Bounds from the relative motion of a pair: 3 spin-polarized electrons in a 3D trap at coupling 7

In the 3D continuum and in oscillator units, 3 spin-polarized electrons have H = Σ (pᵢ² + rᵢ²)/2 + Σ 7/rᵢⱼ, with three pairs. Bound the lowest energy E.

Final and intermediate bounds are rounded outwards (lower ones down, upper ones up), with their coefficients rounded in the safe direction. Gaps come from the printed bounds.

1. Hall and Post's identity. Σ pᵢ² = ((Σ pᵢ)² + Σ (pᵢ − pⱼ)²)/3, and the same holds for positions. So H is the centre of mass, at 3/2, plus 2/3 of a sum over pairs of h = −∇² + r²/4 + 21/(2r). All 3 pairs are odd in r.

2. The pair. If φu > 0 and Q = r(h − ε)(φu)/φ ≥ 0, then h ≥ ε at that angular momentum, by Barta's inequality. The polynomial u is the series solution of Q = 0, cut off and rounded down.
Odd pairs are lowest at ℓ = 1.
ε = 6.59, φ = r·exp(−0.18r²): Q = −ru″ − (4 − 0.72r²)u′ + (10.5 − 4.79r + 0.1204r³)u.
Then u = 1 + 2.6r gives Q ≥ 0.1 + 22.5r − 10.6r² + 0.120r³ + 0.313r⁴ ≥ r(r − 3.235)²(2.1451 + 0.313r), term by term.
ε = 6.75, φ = r·exp(−0.205r²): Q = −ru″ − (4 − 0.82r²)u′ + (10.5 − 4.7r + 0.0819r³)u.
Then u = 1 + 2.62r + 2.28r² gives Q ≥ 0.02 + 0.01r + 13.77r² − 6.895r³ + 0.2145r⁴ + 0.1867r⁵ ≥ r²(r − 3.147)²(1.3895 + 0.1867r), term by term.
ε = 6.83, φ = r·exp(−0.23r²): Q = −ru″ − (4 − 0.92r²)u′ + (10.5 − 4.53r + 0.0384r³)u.
Then u = 1 + 2.62r + 2.29r² + 0.810r³ gives Q ≥ 0.02 + 0.08r + 0.0068r² + 2.383r³ − 1.334r⁴ + 0.08793r⁵ + 0.03110r⁶ ≥ r³(r − 2.955)²(0.27173 + 0.03110r), term by term.
ε = 6.843, φ = r·exp(−0.245r²): Q = −ru″ − (4 − 0.98r²)u′ + (10.5 − 4.393r + 0.0099r³)u.
Then u = 1 + 2.62r + 2.31r² + 0.850r³ + 0.118r⁴ gives Q ≥ 0.02 + 0.017r + 0.01294r² + 0.01067r³ + 0.02988r⁴ − 0.03295r⁵ + 0.008415r⁶ + 0.001168r⁷ ≥ r⁴(r − 1.5)²(0.0119 + 0.001168r), term by term.
The first polynomial gives E ≥ 3/2 + 2·6.59 = 14.68, and the last E ≥ 3/2 + 2·6.843 = 15.186.

3. A trial state. Fill the unit oscillator's orbitals, labelled by Cartesian quanta: (0,0,0) (1,0,0) (0,1,0) for all spins parallel. The pair distribution follows from the form factors ⟨a|e^(ik·r)|b⟩, quoted without e^(−x/2), where x = k²/2. Each mode contributes the Laguerre polynomial Lₙ(y) on the diagonal, and the squared modulus (m!/n!)y^(n−m)[Lₘ^(n−m)(y)]² between m < n quanta, with y half the square of that component of k. The squared form factors between different orbitals average to x/3 for (0,0,0)(1,0,0), (0,0,0)(0,1,0); x²/15 for (1,0,0)(0,1,0).
Averaged over directions, the square of the diagonal form factors' sum is 9 − 4x + 8x²/15.
Exchange removes the sum of all squared moduli, 3 + 8x²/15.
Halving the rest, Σ⟨e^(ik·rᵢⱼ)⟩ = (3 − 2x)e^(−x). By Fourier transformation, xʲe^(−x) adds to ⟨rˢ⟩ the Gaussian's value times (−s/2)(1 − s/2)…(j − 1 − s/2).
In Σ⟨1/rᵢⱼ⟩ the powers of x count as 1, 1/2 times √(2/π), which gives (3 − 1)·√(2/π) ≤ 1.5958.
No particle can lose a quantum, so the centre of mass is in its ground state, and the relative motion has the oscillator energy 2 + 3 = 5, half of it kinetic.

4. The upper bound. Stretching only the relative coordinates by t gives ⟨H⟩ ≤ 3/2 + 5/(2t²) + 5t²/2 + 11.171/t. At t = 1.43, E ≤ 15.647.

Result: 15.186 ≤ E ≤ 15.647. Relative to the trial energy's rise above the free level, 15.647 − 13/2 = 9.147, the gaps are 10.6% (first polynomial) and 5.0% (last polynomial). The pair's numerical solution, which guided each ε, would raise 15.186 to 15.241 (uncertified).

Second case. 3 spin-polarized electrons have H = Σ (pᵢ² + rᵢ²)/2 + Σ 10/rᵢⱼ, with three pairs.

1. Hall and Post's identity. Σ pᵢ² = ((Σ pᵢ)² + Σ (pᵢ − pⱼ)²)/3, and the same holds for positions. So H is the centre of mass, at 3/2, plus 2/3 of a sum over pairs of h = −∇² + r²/4 + 15/r. All 3 pairs are odd in r.

2. The pair.
Odd pairs are lowest at ℓ = 1.
ε = 7.9, φ = r·exp(−0.115r²): Q = −ru″ − (4 − 0.46r²)u′ + (15 − 6.75r + 0.1971r³)u.
Then u = 1 + 3.7r gives Q ≥ 0.2 + 48.7r − 23.3r² + 0.197r³ + 0.729r⁴ ≥ r(r − 3.176)²(4.8276 + 0.729r), term by term.
ε = 8.13, φ = r·exp(−0.18r²): Q = −ru″ − (4 − 0.72r²)u′ + (15 − 6.33r + 0.1204r³)u.
Then u = 1 + 3.75r + 4.99r² gives Q ≥ 0.02r + 53.81r² − 24.29r³ + 0.4515r⁴ + 0.6007r⁵ ≥ r²(r − 3.43)²(4.572 + 0.6007r), term by term.
ε = 8.22, φ = r·exp(−0.2r²): Q = −ru″ − (4 − 0.8r²)u′ + (15 − 6.22r + 0.09r³)u.
Then u = 1 + 3.75r + 5.00r² + 3.03r³ gives Q ≥ 0.03r + 0.135r² + 22.44r³ − 11.24r⁴ + 0.45r⁵ + 0.2727r⁶ ≥ r³(r − 3.198)²(2.1941 + 0.2727r), term by term.
ε = 8.30, φ = r·exp(−0.23r²): Q = −ru″ − (4 − 0.92r²)u′ + (15 − 6r + 0.0384r³)u.
Then u = 1 + 3.75r + 5.02r² + 3.12r³ + 0.926r⁴ gives Q ≥ 0.05r + 0.09r² + 0.0272r³ + 3.925r⁴ − 1.956r⁵ + 0.1198r⁶ + 0.03555r⁷ ≥ r⁴(r − 3.31)²(0.3551 + 0.03555r), term by term.
The first polynomial gives E ≥ 3/2 + 2·7.9 = 17.3, and the last E ≥ 3/2 + 2·8.30 = 18.1.

3. A trial state. As in the last case.

4. The upper bound. Stretching only the relative coordinates by t gives ⟨H⟩ ≤ 3/2 + 5/(2t²) + 5t²/2 + 15.958/t. At t = 1.56, E ≤ 18.841.

Result: 18.1 ≤ E ≤ 18.841. Relative to the trial energy's rise above the free level, 18.841 − 13/2 = 12.341, the gaps are 12.5% (first polynomial) and 6.0% (last polynomial). The pair's numerical solution would raise 18.1 to 18.183 (uncertified).

Third case. 3 spin-polarized electrons have H = Σ (pᵢ² + rᵢ²)/2 + Σ 20/rᵢⱼ, with three pairs.

1. Hall and Post's identity. Σ pᵢ² = ((Σ pᵢ)² + Σ (pᵢ − pⱼ)²)/3, and the same holds for positions. So H is the centre of mass, at 3/2, plus 2/3 of a sum over pairs of h = −∇² + r²/4 + 30/r. All 3 pairs are odd in r.

2. The pair.
Odd pairs are lowest at ℓ = 1.
ε = 12.0, φ = r·exp(−0.1r²): Q = −ru″ − (4 − 0.4r²)u′ + (30 − 11r + 0.21r³)u.
Then u = 1 + 7.5r gives Q ≥ 214r − 79.5r² + 0.21r³ + 1.575r⁴ ≥ r(r − 4.058)²(12.992 + 1.575r), term by term.
ε = 12.30, φ = r·exp(−0.175r²): Q = −ru″ − (4 − 0.7r²)u′ + (30 − 10.55r + 0.1275r³)u.
Then u = 1 + 7.5r + 21.4r² + 31.5r³ + 26.7r⁴ gives Q ≥ 0.45r + 1.125r² + 1.717r³ + 535.7r⁴ − 204.2r⁵ + 4.016r⁶ + 3.404r⁷ ≥ r⁴(r − 4.096)²(31.901 + 3.404r), term by term.
ε = 12.44, φ = r·exp(−0.22r²): Q = −ru″ − (4 − 0.88r²)u′ + (30 − 10.24r + 0.0564r³)u.
Then u = 1 + 7.5r + 21.4r² + 31.7r³ + 27.4r⁴ + 14.5r⁵ + 4.66r⁶ gives Q ≥ 0.76r + 1.2r² + 2.384r³ + 1.503r⁴ + 0.4389r⁵ + 56.90r⁶ − 21.57r⁷ + 0.8178r⁸ + 0.2628r⁹ ≥ r⁶(r − 4.30)²(3.077 + 0.2628r), term by term.
The first polynomial gives E ≥ 3/2 + 2·12.0 = 25.5, and the last E ≥ 3/2 + 2·12.44 = 26.38.

3. A trial state. As in the last case.

4. The upper bound. Stretching only the relative coordinates by t gives ⟨H⟩ ≤ 3/2 + 5/(2t²) + 5t²/2 + 31.916/t. At t = 1.9, E ≤ 28.02.

Result: 26.38 ≤ E ≤ 28.02. Relative to the trial energy's rise above the free level, 28.02 − 13/2 = 21.52, the gaps are 11.7% (first polynomial) and 7.6% (last polynomial). The pair's numerical solution would raise 26.38 to 26.52 (uncertified).